The Hartree–Fock weight in AsO⁺, from energy moments

AsO⁺ has a bond of 1.57 Å, with z pointing from As to O. Ĥ is the Coulomb Hamiltonian of 10 electrons (30 more are frozen) in 8 orbitals: 8σ² 9σ² 10σ² 4π⁴ of Hartree–Fock (RHF) in cc-pVTZ, and the 3 virtual combinations closest to the STO-3G space. Its rounded integrals define a finite-basis problem, not the continuum one. Energies are in mEh, with totals counted from E(RHF) = −2308.790 Eh. The Fock levels are 8σ −1612 (76% on O), 9σ −1027 (59% on As), 10σ −810 (51% on As), 4π −795 (75% on O), 5π −222 (76% on As) and 11σ 115 (67% on As). Percentages are uncertified weights of orbitals on atoms and, below, of vectors in excitations i → a of the RHF determinant (only the largest are listed).

ψ is the lowest of 328 ¹A₁ states (in C₂v), with energy E₀. Bound w = |⟨Φ|ψ⟩|², for the RHF determinant Φ, from its Lanczos coefficients a_k (diagonal) and b_k, which encode its energy moments, and a sharp floor under the second level. Bounds are rounded outwards. Widths are taken from the printed bounds; other table entries, intermediate steps and diagnostics use unrounded values.

As exceptions, (V/D)², the share of the variance and the share of the slack come from the printed numbers.

The second ¹A₁ level (89% 4π → 5π), rounded down, is β = 106. A verified Cholesky factorization of Ĥ − β plus a rank-one term proves that only ψ lies below it (this step needs the whole matrix, and is not timed below). So w is Φ's whole weight below 106. These are the heaviest excitations in ψ, each with the norm V and mean energy D of its part of ĤΦ, and the first-order weight (V/D)² (all uncertified):
excitation | coupling V | energy D | (V/D)² | weight in ψ
4π² → 5π² | 242 | 1069 | 0.051 | 0.053
10σ 4π → 5π 11σ | 210 | 1231 | 0.029 | 0.016
4π → 5π | 0 | – | 0 | 0.011
9σ² → 5π² | 89 | 1008 | 0.0078 | 0.0049
8σ 4π → 5π 11σ | 145 | 2020 | 0.0052 | 0.0038

Their V² make up 79% of the variance, b₁² = 408.62². With a₁ = 0, Cantelli's inequality gives w ≥ 106²/(106² + 408.62²) ≈ 0.063. Next, a₂ = 1713.32, so the Ritz values are 856.66 ∓ √(856.66² + 408.62²) = −92.46 and 1805.78. As E₀ is below the first, averaging (Ĥ − 1805.78)² in Φ gives w ≤ (408.62² + 1805.78²)/1898.24² ≈ 0.952 (Gauss). For the other side, the pivots of the Lanczos matrix minus β start from d₁ = −106, with d₂ = 1713.32 − 106 + 408.62²/106 = 3182.5. Closing the chain with a* = β + b₂²/d₂ = 106 + 1034.12²/3182.5 = 442.0 makes β an eigenvalue, with the levels −296.8, 106 and 2346.1 (Gauss–Radau) and the lowest eigenvector (1, −0.7263, 1.0166). No spectrum with these moments has less weight below β (Chebyshev–Markov–Stieltjes), so w ≥ 1/(1 + 0.7263² + 1.0166²) ≈ 0.390.

Repeating this for 10 steps (0.9 ms to find a_k and b_k), the lowest levels also enclose E₀ (Lehmann, Ritz). The last column uses the uncertified w = 0.8921:
k | a_k | b_k | d_k | a* | E₀ ≥ | E₀ ≤ | w ≥ | w ≤ | width/(1 − w)
1 | 0 | 409 | −106 | −1469 | −1575.2 | 0 | 0.063 | 1 | 8.7
2 | 1713 | 1034 | 3182 | 442 | −296.8 | −92.4 | 0.390 | 0.952 | 5.2
3 | 3238 | 1665 | 2796 | 1097 | −167.2 | −110.9 | 0.666 | 0.926 | 2.4
4 | 3859 | 1881 | 2761 | 1387 | −136.2 | −116.9 | 0.798 | 0.913 | 1.1
5 | 3888 | 1917 | 2500 | 1576 | −127.1 | −119.4 | 0.851 | 0.905 | 0.50
6 | 3940 | 2008 | 2363 | 1812 | −124.1 | −120.5 | 0.871 | 0.900 | 0.27
7 | 3925 | 1690 | 2113 | 1459 | −122.7 | −121.1 | 0.882 | 0.897 | 0.14
8 | 3536 | 1916 | 2078 | 1873 | −122.20 | −121.47 | 0.8869 | 0.8944 | 0.070
9 | 3971 | 1734 | 2099 | 1539 | −121.95 | −121.62 | 0.8894 | 0.8932 | 0.035
10 | 3572 | 1671 | 2033 | 1480 | −121.84 | −121.69 | 0.8907 | 0.8926 | 0.018

At k = 3, 87% of the slack is in the lower bound, whose spectrum puts 0.29 at 106. The true second level has no weight, and the heaviest excited levels have 0.019 at 251 (58% 4π → 5π), 0.0081 at 561 (38% 4π² → 5π²) and 0.0091 at 1193 (23% 10σ² → 11σ²), uncertified. Lowering β to −8 or −76 would leave w ≥ 0.342 or 0.042. Knowing E₀ = −121.73 would give Eckart's w ≥ 106/227.73 ≈ 0.465, and Gordon's w ≤ 1/(1 + (121.73/408.62)²) ≈ 0.919, and then [0.804, 0.904] at k = 2, [0.863, 0.898] at k = 3 and [0.880, 0.895] at k = 4.

Varying As–O, with new orbitals each time:
As–O | b₁ | a₂ | b₂ | β | w ≥ (Cantelli) | w at k = 2 | w later | heaviest excitation
1.40 Å | 380 | 1827 | 1033 | 203 | 0.221 | [0.618, 0.962] | [0.9207, 0.9233] at k = 8 | 3.9% 4π² → 5π²
1.57 Å | 409 | 1713 | 1034 | 106 | 0.063 | [0.390, 0.952] | [0.8894, 0.8932] at k = 9 | 5.3% 4π² → 5π²
1.80 Å | 436 | 1549 | 1039 | −7 | none | [0.102, 0.936] | [0.8255, 0.8284] at k = 12 | 7.4% 4π² → 5π²
2.10 Å | 375 | 1214 | 886 | −120 | none | [0, 0.926] | [0.5282, 0.5323] at k = 16 | 18% 4π → 5π
2.50 Å | 233 | 1181 | 522 | −160 | none | [0, 0.966] | [0.064, 0.077] at k = 20 | 55% 4π 10σ → 5π 11σ

So w falls at each step from 1.40 Å to 2.50 Å.